Is there a gap in a four-state chain with the moves 02 ↔ 10 ↔ 20, 03 ↔ 30 and 11 ↔ 12?

Each site of an infinite chain has the states |0⟩, |1⟩, |2⟩, |3⟩, and H = Σhᵢ, where hᵢ acts on 2 consecutive sites as P₁ + P₂ + P₃ + P₄, with orthogonal projectors on
P₁: 3|02⟩ + 2|10⟩ + |20⟩
P₂: |03⟩ − |30⟩
P₃: |11⟩ + 2|12⟩
P₄: the span of |13⟩, |22⟩
Bound Δ, the infimum of the positive spectrum over all finite defects and domain walls between zero-energy states.

All bounds are rounded outwards (lower ones down, upper ones up).

The moves conserve the counts N(1) + N(2) and N(3). Up to period 3, the repeating patterns on which no term acts are 0, 3, 23 and 233.

On 3 sites, h₁+h₂ splits the strings on which it acts into connected classes. Those with the lowest nonzero levels are:
002 010 020 100 200: [[9,6,3,0,0], [6,4,2,0,0], [3,2,10,6,3], [0,0,6,4,2], [0,0,3,2,1]]/14, eigenvalues 0 (×3), 11/14, 17/14
003 030 300 (and 1 more with this spectrum): [[1,−1,0], [−1,2,−1], [0,−1,1]]/2, eigenvalues 0, 1/2, 3/2
022 102 110 120 202 210 220: [[115,30,0,0,15,0,0], [30,65,30,15,10,0,0], [0,30,34,38,0,0,0], [0,15,38,61,0,0,0], [15,10,0,0,50,30,15], [0,0,0,0,30,20,10], [0,0,0,0,15,10,75]]/70, eigenvalues 0, 0.0327, 0.586, 0.744, 1.26, …
023 103 130 203 230: [[9,6,0,3,0], [6,11,−7,2,0], [0,−7,21,0,0], [3,2,0,8,−7], [0,0,0,−7,7]]/14, characteristic polynomial x(56x⁴ − 224x³ + 298x² − 148x + 19), eigenvalues 0, 0.193, 0.834, 1.17, 1.81
032 302 310 320: [[7,−7,0,0], [−7,16,6,3], [0,6,4,2], [0,3,2,1]]/14, characteristic polynomial x²(28x² − 56x + 19), eigenvalues 0 (×2), (14 − 3√7)/14, (14 + 3√7)/14
111 112 121 122: [[2,2,2,0], [2,5,0,2], [2,0,4,0], [0,2,0,9]]/5, characteristic polynomial 125x⁴ − 500x³ + 625x² − 250x + 4, eigenvalues 0.0167, 0.818, 1.18, 1.98
113 123: [[6,2], [2,4]]/5, characteristic polynomial 5x² − 10x + 4, eigenvalues (5 − √5)/5, (5 + √5)/5

Lower bounds. Let εₘ be the least nonzero level of m consecutive terms with open ends. Terms more than 1 apart commute, so their products are ≥ 0, and ‖h‖ ≤ 1. Squaring the block and adding its translates, as Knabe did, then gives Δ ≥ (mεₘ − 1)/(m − 1), which no length below makes positive. A semidefinite program also looks for a γ for which H² − γH splits into positive m-term pieces and positive distant products, so Δ ≥ γ.
m | largest matrix | εₘ ≥ | in the class of | unknowns in the program | γ | seconds
2 | 7 | 0.0166 | 111 | 5 | fails (≈ −0.62) | 0.03
3 | 17 | 0.0166 | 0111 | 71 | fails (≈ −0.053) | 0.2
4 | 49 | 0.0166 | 00111 | – | not run | 0.1
5 | 129 | 0.0166 | 000111 | – | not run | 0.3

Upper bounds. H maps a finite defect in such patterns only to other shapes and positions of it, and any positive level among these is at least Δ (z is the Bloch phase per step, tried at ±1). A search of hundreds of defects for low levels gave these examples:
- …000 1 000… and …000 2 000… form a closed class, which travels in steps of 1. On it 14H = [[4,6+2z], [6+2z⁻¹,10+3z+3z⁻¹]]. At z = −1 there is 1 zero mode, and the next level is 4/7.
- …000 11 333… and …000 12 333… form a closed class, which stays in place. On it 5H = [[6,2], [2,4]]. Here the lowest level is (5 − √5)/5 ≤ 0.5528.
- …000 3 000… only hops, in steps of 1. On it 2H = 2 − z − z⁻¹. Its rank is 0 at z = 1 but 1 at z = −1. So a band rises continuously from zero, as about 0.50 times the squared change in wave number.

Hence Δ = 0, and no block of any length could give a positive bound.